Entropy of a four-colour plaquette model on the square lattice

Each site of the infinite square lattice has one of the colours a, b, c, d. Counting the distinct colours in it, each 2×2 block has Boltzmann weight 1 with two colours; and is otherwise forbidden. Bound κ = lim Z^(1/N), where Z sums these weights on a rectangle of N sites with free boundaries. The entropy per site is ln κ.

Bounds are rounded outwards (lower ones down, upper ones up). Gaps and percentages come from the printed numbers.

Let λₙ and μₙ be the growth factors of Z per row on an open strip and on a cylinder, with rows of n sites. Building Z column by column instead uses a matrix S that is symmetric, because the weights are mirror symmetric. Rayleigh's principle for S, with half of a strip as trial vector, gives κ^(n−m) ≥ λₙ/λₘ for odd m < n, and tr Sⁿ gives κⁿ ≤ μₙ for even n (Calkin–Wilf).

Each growth factor is the top eigenvalue of a transfer matrix T. Rows equivalent under spatial symmetry or any permutation of the states form one class. Entry (i, j) sums the weights of all rows of class j that can follow one of class i. Rows that are forbidden, or that nothing can follow, are left out.

Strip of 1, on a alone: λ₁ = 4.
Strip of 2, on aa, ab: T = [3 6; 2 2], so λ₂ = 6. Closing it changes nothing, so μ₂ = λ₂.
Strip of 3, on aaa, aab, aba, abc: T = [3 6 6 6; 1 5 2 2; 2 4 2 0; 1 2 0 1] maps (23, 11, 11, 5) to (231, 110, 112, 50), so 110/11 ≤ λ₃ ≤ 112/11. Numerically, λ₃ ≈ 10.051.
Cylinder of 3, on aaa, aab, abc: T = [3 9 0; 1 5 0; 0 0 1] has the characteristic factor x² − 8x + 6, so μ₃ = 4 + √10 ≈ 7.1623.
Strip of 4, on aaaa, aaab, aaba, aabb, aabc, abab, abac, abba, abbc, abca, abcd: T = [3 6 6 0 12 6 12 3 0 0 0; 1 2 5 3 4 2 4 1 0 0 0; 1 5 3 1 2 2 2 2 2 0 0; 0 6 2 1 0 2 4 2 4 2 2; 1 2 1 0 2 0 1 0 1 1 1; 2 4 4 2 0 2 0 2 0 0 0; 1 2 1 1 1 0 1 0 1 0 0; 1 2 4 2 0 2 0 1 0 0 0; 0 0 2 2 2 0 2 0 0 0 0; 0 0 0 1 2 0 0 0 0 1 0; 0 0 0 1 2 0 0 0 0 0 1] maps (101, 49, 47, 44, 19, 49, 20, 35, 15, 5, 5) to (1746, 855, 807, 760, 329, 842, 344, 608, 260, 87, 87), so 807/47 ≤ λ₄ ≤ 855/49. Numerically, λ₄ ≈ 17.289.
Cylinder of 4, on aaaa, aaab, aabb, aabc, abab, abac, abcd: T = [3 12 0 0 6 12 0; 1 7 2 0 2 2 0; 0 4 3 0 2 0 0; 0 0 0 2 0 0 0; 2 8 4 0 2 0 0; 1 2 0 0 0 1 0; 0 0 0 0 0 0 1] has the characteristic factor x⁴ − 15x³ + 5x² + 183x − 30, so μ₄ ≈ 13.666.

Each eigenvalue lies between a Rayleigh quotient and the largest ratio (Tv)ᵢ/vᵢ of a positive vector (Collatz–Wielandt), and what follows uses those enclosures unrounded, or the exact values. The table takes the best m, and gives the least gap so far in ln κ over the entropy, Δ ≈ 0.60 per site. The time at n = 5 includes finding μ₅.
n | m | κ ≥ | κ ≤ | gap/Δ | time
2 | 1 | 1.5000 | 2.4495 | 82% | <0.01 s
3 | 1 | 1.5851 | – | 73% | <0.01 s
4 | 3 | 1.7201 | 1.9227 | 19% | <0.01 s
5 | 3 | 1.7388 | – | 17% | 0.01 s
6 | 5 | 1.7706 | 1.8470 | 7.0% | 0.05 s
7 | 5 | 1.7765 | – | 6.5% | 0.07 s
8 | 7 | 1.7885 | 1.8286 | 3.7% | 1 s
9 | 7 | 1.7912 | – | 3.4% | 2 s

The trial vector may also weight the states a, b, c, d along each side of the strip: (0, 1, 1, 0) lifts √(λ₃/λ₁) from 1.5851 to 1.8001, and (0, 1, 1, 0) lifts √(λ₅/λ₃) from 1.7388 to 1.8150.

Altogether 1.8150 ≤ κ ≤ 1.8286, so 0.5960 ≤ ln κ ≤ 0.6036. Averaging each interaction independently, like Pauling, gives κ ≈ 4 × 21/64 = 1.3125, whose logarithm lies 54% of Δ below the lower bound.